LiH³⁺ at a bond length of 1.5: bounding the mean square distance from the axis from both sides by a moment bootstrap

An electron moves around two fixed nuclei on the z axis: A, of charge 3, at z = −0.75, and B, of charge 1, at z = 0.75. Its distances are a from A and b from B. E is the ground-state energy. In atomic units, without the constant Coulomb energy between A and B,
  H = −∇²/2 + V, with V = −3/a − 1/b.
Take it as known from a trial state that E ≤ −5.17336. The trial state's other means are not bounds, however. The task is to bound the mean square distance from the axis in the exact state, without a basis set.

Use the prolate spheroidal coordinates λ = 2(a + b)/3 and μ = 2(a − b)/3, and let p = λ² − μ², so that λ ≥ 1, −1 ≤ μ ≤ 1 and V = 8μ/(3p) − 16λ/(3p). The lowest state is unique and has no nodes, so it is a function of λ and μ. With Δ = ∇²,
  |∇λ|² = 16(λ² − 1)/(9p), |∇μ|² = 16(1 − μ²)/(9p), ∇λ·∇μ = 0, Δλ = 32λ/(9p), Δμ = −32μ/(9p).
The quantity to bound is the mean of O = −9/16 + 9λ²/16 + 9μ²/16 − 9λ²μ²/16. In the trial state, which comes from a large variational calculation, this mean is about 0.22 (computed).

Let ψ be the lowest state, ⟨X⟩ the mean of X with weight |ψ|², and g = ∇ ln ψ. For any function f, ⟨f(H − E)⟩ = 0, which after integrating by parts reads
  ⟨f|g|²/2 + f(V − E) − Δf/4⟩ = 0.
For any vector field Y, integrating by parts gives
  ⟨Y·g + div Y/2⟩ = 0,
where div(h∇v) = ∇h·∇v + hΔv. Here Y and ∇f must stay bounded near the charges, have no jumps, and grow at most like a power, so that no boundary term is left. The bootstrap keeps a few of these identities, forgets that they come from a wave function, and allows any probability distribution of the configuration and of g that satisfies them. The bound is the most extreme mean of any allowed distribution. An identity that this distribution already satisfies can't improve it alone. One that it violates may not either, if other distributions tie with it. To prove a bound, add the identities with multipliers, so that f and Y become sums. Completing the square in g gives
  ⟨f(V − E) − Δf/4 + div Y/2 − |Y|²/(2f)⟩ ≤ 0, provided that f ≥ 0.
As f ≥ 0, this stays true with E raised to −5.17336. Call the function in these brackets U. Then if O + U ≥ C everywhere, ⟨O⟩ ≥ C, and if O − U ≤ C everywhere, ⟨O⟩ ≤ C. “Proved” means that this was verified rigorously for all configurations by Bernstein subdivision. Proved bounds are rounded outwards. Limits are for ε → 0⁺, and a vanishing probability can still add to a mean that is large there. The distributions are rounded, so they meet even the kept identities only to within about 3% of their terms.

Each round scans a list of 26 simple identities for single additions, taking each f with its matching Y. It also looks for groups, by adding all the identities up to some degree and, if they gain, dropping the least useful in turn. It sets aside additions that gain too little, are numerically doubtful, or would bring more than 6 new identities or 14 in all. Of the rest it keeps the one with the largest estimate of ln(old gap/new gap)/(n + 1), even if another has a better bound. Here n is the number of identities added, and the gap is to the trial state's mean of O. Any other additions shown are picked afterwards, and only if their bounds are worse and don't nearly tie. The tests on the distributions also come afterwards, and play no part in the choice.

First the lower bound. Start with (1) and (2):
  (1) f = 1: ⟨|g|²⟩/2 + 8⟨μ/p⟩/3 − 16⟨λ/p⟩/3 − E = 0.
  (2) Y = ∇λ: ⟨∇λ·g⟩ + 16⟨λ/p⟩/9 = 0.
These alone give nothing beyond the range of O itself (computed).

Round 1. Some of the candidate identities:
  (3) Y = ∇μ: ⟨∇μ·g⟩ − 16⟨μ/p⟩/9 = 0.
  (4) f = μ: ⟨μ|g|²⟩/2 + 8⟨μ/p⟩/9 − 16⟨λμ/p⟩/3 + 8⟨μ²/p⟩/3 − E⟨μ⟩ = 0.
  (5) Y = μ∇λ: ⟨μ∇λ·g⟩ + 16⟨λμ/p⟩/9 = 0.
  (6) Y = μ∇μ: ⟨μ∇μ·g⟩ + 8⟨1/p⟩/9 − 8⟨μ²/p⟩/3 = 0.
  (7) Y = μ²∇λ: ⟨μ²∇λ·g⟩ + 16⟨λμ²/p⟩/9 = 0.
  (8) Y = μ²∇μ: ⟨μ²∇μ·g⟩ + 16⟨μ/p⟩/9 − 32⟨μ³/p⟩/9 = 0.
  (9) Y = λ∇μ: ⟨λ∇μ·g⟩ − 16⟨λμ/p⟩/9 = 0.
Adding identities to those kept so far would give (computed):
  (9): no gain (meaning under about 1% of what is left to gain)
  (3), (4), (5), (6), (7) and (8): ⟨O⟩ ≥ 0.108
  (4) and (5): no gain
Keep (3), (4), (5), (6), (7) and (8). Leaving one of them out would give, for example (computed):
  (3), (4), (5), (6) and (7) alone: ⟨O⟩ ≥ 0.083
  (3), (4), (5), (6) and (8) alone: no gain
With f = 0.173 − 0.117μ and Y = (0.572 − 0.3μ − 0.24μ²)∇λ + (0.3 − 0.4μ − 0.08μ²)∇μ, ⟨O⟩ ≥ 0.104 is proved.
The allowed distribution with the smallest ⟨O⟩ is about this one (computed), which no wave function has:
  probability 0.423 at λ = 1.255, μ = −0.88 (0.28 from A), with g = −2.36∇λ − 2.14∇μ
  probability 0.4 at λ = 1.184, μ = −0.48 (0.53 from A), with g = −2.88∇λ − 2.07∇μ
  probability 0.11 at λ = 1.25, μ = −0.9 (0.26 from A), with g = −2.33∇λ − 2.14∇μ
  probability 0.053 at λ = 1.18, μ = −1 (on the axis, 0.14 from A), with g = −2.18∇λ − 2.14∇μ
  probability 0.014 at λ = 1.234, μ = 0.85 (0.29 from B), with g = −1.95∇λ + 1.33∇μ

Round 2. Some of the candidate identities, tested on this distribution with E = −5.17336:
  (10) f = λ: ⟨λ|g|²⟩/2 − 8⟨λ/p⟩/9 − 16⟨λ²/p⟩/3 + 8⟨λμ/p⟩/3 − E⟨λ⟩ = 0.
    Here the left side is 5.83 − 1.27 − 9.35 − 2.89 + 6.32 ≈ −1.36.
  (9) as above.
    Here the left side is −1.83 + 1.93 ≈ 0.10.
  (11) Y = λμ∇μ: ⟨λμ∇μ·g⟩ + 8⟨λ/p⟩/9 − 8⟨λμ²/p⟩/3 = 0.
    Here the left side is 1.18 + 1.27 − 2.48 ≈ −0.03.
  (12) f = λ²: ⟨λ²|g|²⟩/2 + 8⟨1/p⟩/9 − 8⟨λ²/p⟩/3 − 16⟨λ³/p⟩/3 + 8⟨λ²μ/p⟩/3 − E⟨λ²⟩ = 0.
    Here the left side is 7.1 + 1.0 − 4.7 − 11.5 − 3.6 + 7.7 ≈ −4.0.
  (13) Y = λ∇λ: ⟨λ∇λ·g⟩ + 8⟨λ²/p⟩/3 − 8⟨1/p⟩/9 = 0.
    Here the left side is −3.14 + 4.68 − 1.04 ≈ 0.50.
  (14) Y = λ²∇μ: ⟨λ²∇μ·g⟩ − 16⟨λ²μ/p⟩/9 = 0.
    Here the left side is −2.22 + 2.37 ≈ 0.15.
Adding identities to those kept so far would give (computed):
  (9): ⟨O⟩ ≥ 0.113
  (10) and (13): no gain
  (9), (10), (11), (12) and (14): ⟨O⟩ ≥ 0.163
Keep (9), (10), (11), (12) and (14). Leaving one of them out would give, for example (computed):
  (9), (10), (11) and (12) alone: ⟨O⟩ ≥ 0.130
  (9), (10), (11) and (14) alone: ⟨O⟩ ≥ 0.114
With f = 0.922 − 0.16λ − 0.313μ + 0.03λ² and Y = (1.919 − 0.92μ − 0.41μ²)∇λ + (1.98 − 1.4λ − 1.8μ + 0.7λ² + 0.5λμ − 0.24μ²)∇μ, ⟨O⟩ ≥ 0.16 is proved.
The allowed distribution with the smallest ⟨O⟩ is about this one (computed), which no wave function has:
  probability 0.578 at λ = 1.365, μ = −0.64 (0.54 from A), with g = −2.44∇λ − 2.07∇μ
  probability 0.17 at λ = 1, μ = −0.61 (between A and B, 0.29 from A), with g = −2.37∇λ − 2.02∇μ
  probability 0.12 at λ = 1.87, μ = −1 (on the axis, 0.65 from A), with g = −2.33∇λ − 2.34∇μ
  probability 0.11 at λ = 1.13, μ = −1 (on the axis, 0.098 from A), with g = −2.22∇λ − 2.09∇μ
  probability 0.022 at λ = 3, μ = 1 (on the axis, 1.5 from B), with g = −1.5∇λ − 8.87∇μ

Round 3. Some of the candidate identities, tested on this distribution with E = −5.17336:
  (15) f = λμ: ⟨λμ|g|²⟩/2 + 8⟨λμ²/p⟩/3 − 16⟨λ²μ/p⟩/3 − E⟨λμ⟩ = 0.
    Here the left side is −4.24 + 2.32 + 6.88 − 4.61 ≈ 0.35.
  (16) Y = λμ∇λ: ⟨λμ∇λ·g⟩ + 8⟨λ²μ/p⟩/3 − 8⟨μ/p⟩/9 = 0.
    Here the left side is 2.54 − 3.44 + 0.77 ≈ −0.13.
  (17) Y = λ²∇λ: ⟨λ²∇λ·g⟩ + 32⟨λ³/p⟩/9 − 16⟨λ/p⟩/9 = 0.
    Here the left side is −5.59 + 7.98 − 2.42 ≈ −0.03.
  (13) as above.
    Here the left side is −3.63 + 4.56 − 0.99 ≈ −0.06.
  (18) Y = μ³∇μ: ⟨μ³∇μ·g⟩ + 8⟨μ²/p⟩/3 − 40⟨μ⁴/p⟩/9 = 0.
    Here the left side is 0.37 + 1.90 − 2.45 ≈ −0.18.
Adding identities to those kept so far would give (computed):
  (15) and (16): ⟨O⟩ ≥ 0.172
  (17): no gain
  (13): no gain
  (18): ⟨O⟩ ≥ 0.187
Keep (18). With f = 1.3926 − 0.16λ − 0.1974μ + 0.026λ² and Y = (2.9443 − 0.68μ − 0.39μ²)∇λ + (3.1 − 1.6λ − 1.77μ + 0.8λ² + 0.5λμ − 0.6μ² − 0.2μ³)∇μ, ⟨O⟩ ≥ 0.185 is proved.

Now the upper bound. Start with (1) and (2).
No bound is found with these alone, so the search first adds (19) and (20):
  (19) f = λ³: ⟨λ³|g|²⟩/2 + 8⟨λ/p⟩/3 − 16⟨λ³/p⟩/3 − 16⟨λ⁴/p⟩/3 + 8⟨λ³μ/p⟩/3 − E⟨λ³⟩ = 0.
  (20) Y = λ³∇λ: ⟨λ³∇λ·g⟩ + 40⟨λ⁴/p⟩/9 − 8⟨λ²/p⟩/3 = 0.
With f = 0.044λ³ − 0.037 and Y = (0.07 + 0.05λ³)∇λ, ⟨O⟩ ≤ 1.07 is proved.
The allowed distribution with the largest ⟨O⟩ is about this one (computed), which no wave function has:
  probability 0.6 at λ = 1.059, μ = −1 (on the axis, 0.044 from A), with g = −8.48∇λ
  probability 0.4 at λ = 2.4, μ = −0.1 (1.7 from A), with g = −1.33∇λ

Round 1. Some of the candidate identities, tested on this distribution with E = −5.17336:
  (4) as above.
    Here the left side is −38.4 − 4.4 + 28.0 + 13.2 − 3.3 ≈ −4.9.
  (5) as above.
    Here the left side is 9.12 − 9.33 ≈ −0.21.
  (11) as above.
    Here the left side is 0 + 4.8 − 14.0 ≈ −9.2.
  (16) as above.
    Here the left side is 9.8 − 14.9 + 4.4 ≈ −0.7.
Adding identities to those kept so far would give (computed):
  (4) and (5): ⟨O⟩ ≤ 1.03
  (11): ⟨O⟩ ≤ 0.46
  (16): ⟨O⟩ ≤ 1.03
Keep (11). With f = 0.085λ³ − 0.04 and Y = (0.007 + 0.18λ³)∇λ − 0.2λμ∇μ, ⟨O⟩ ≤ 0.47 is proved.
The allowed distribution with the largest ⟨O⟩ is about this one (computed), which no wave function has:
  probability 0.5 at λ = 1.19, μ = −0.9 (0.22 from A), with g = −3.01∇λ − 2.07∇μ
  probability 0.35 at λ = 1.82, μ = −0.2 (1.2 from A), with g = −2.31∇λ − 0.15∇μ
  probability 0.15 at λ = 1, μ = −0.8 (between A and B, 0.15 from A), with g = −4.16∇λ − 3.56∇μ

Round 2. Some of the candidate identities, tested on this distribution with E = −5.17336:
  (6) as above.
    Here the left side is 1.28 + 1.20 − 2.50 ≈ −0.02.
  (4) as above.
    Here the left side is −4.61 − 0.98 + 6.70 + 2.50 − 3.31 ≈ 0.30.
  (5) as above.
    Here the left side is 1.86 − 2.23 ≈ −0.37.
  (3) as above.
    Here the left side is −1.55 + 1.95 ≈ 0.40.
  (9) as above.
    Here the left side is −1.69 + 2.23 ≈ 0.54.
Adding identities to those kept so far would give (computed):
  (6): no gain
  (4) and (5): ⟨O⟩ ≤ 0.431
  (3): ⟨O⟩ ≤ 0.406
  (9): ⟨O⟩ ≤ 0.398
  (5): ⟨O⟩ ≤ 0.434
Keep (9). With f = 0.026 + 0.09λ³ and Y = (0.16 + 0.2λ³)∇λ + (0.2λ − 0.15λμ)∇μ, ⟨O⟩ ≤ 0.408 is proved.
The allowed distribution with the largest ⟨O⟩ is about this one (computed), which no wave function has:
  probability 0.76 at λ = 1.161, μ = −0.83 (0.25 from A), with g = −2.83∇λ − 2.26∇μ
  probability 0.23 at λ = 1.96, μ = −0.2 (1.3 from A), with g = −2.37∇λ − 0.64∇μ
  probability 0.01 at λ = 1.27, μ = −1 (on the axis, 0.20 from A), with g = −2.71∇λ − 2.11∇μ
  probability 0.26ε at λ = 1 + ε, μ = 1 (at B), with g = −3.1∇λ − 0.43∇μ

Round 3. Some of the candidate identities, tested on this distribution with E = −5.17336:
  (3) as above.
    Here the left side is −1.51 + 1.52 ≈ 0.01.
  (14) as above.
    Here the left side is −2.20 + 2.19 ≈ −0.01.
  (5) as above.
    Here the left side is 1.87 − 1.82 ≈ 0.05.
  (21) Y = λμ²∇λ: ⟨λμ²∇λ·g⟩ + 8⟨λ²μ²/p⟩/3 − 8⟨μ²/p⟩/9 = 0.
    Here the left side is −1.73 + 3.30 − 0.84 ≈ 0.73.
  (7) as above.
    Here the left side is −1.47 + 1.92 ≈ 0.45.
Adding identities to those kept so far would give (computed):
  (3): no gain
  (14): no gain
  (5): no gain
  (21): ⟨O⟩ ≤ 0.322
  (7): ⟨O⟩ ≤ 0.354
Keep (21). With f = 0.183 + 0.0754λ³ and Y = (0.39 + 0.16λ³ + 0.18λμ²)∇λ + (0.4λ − 0.18λμ)∇μ, ⟨O⟩ ≤ 0.326 is proved.
The allowed distribution with the largest ⟨O⟩ is about this one (computed), which no wave function has:
  probability 0.329 at λ = 1.279, μ = −0.71 (0.43 from A), with g = −2.47∇λ − 1.98∇μ
  probability 0.22 at λ = 1, μ = −0.8 (between A and B, 0.15 from A), with g = −2.57∇λ − 2.11∇μ
  probability 0.22 at λ = 1.49, μ = −1 (on the axis, 0.37 from A), with g = −2.75∇λ − 2∇μ
  probability 0.21 at λ = 1.84, μ = −0.3 (1.2 from A), with g = −2.17∇λ − 1.28∇μ
  probability 0.021 at λ = 1.15, μ = 1 (on the axis, 0.11 from B), with g = −2.82∇λ − 0.85∇μ

Round 4. Some of the candidate identities, tested on this distribution with E = −5.17336:
  (3) as above.
    Here the left side is −1.46 + 1.47 ≈ 0.01.
  (8) as above.
    Here the left side is −0.80 − 1.47 + 1.90 ≈ −0.37.
Adding identities to those kept so far would give (computed):
  (3): no gain
  (8): ⟨O⟩ ≤ 0.306
Keep (8). With f = 0.208 + 0.088λ³ and Y = (0.455 + 0.205λ³ + 0.16λμ²)∇λ + (0.5λ − 0.21λμ − 0.06μ²)∇μ, ⟨O⟩ ≤ 0.31 is proved.

Together, 0.185 ≤ ⟨O⟩ ≤ 0.31.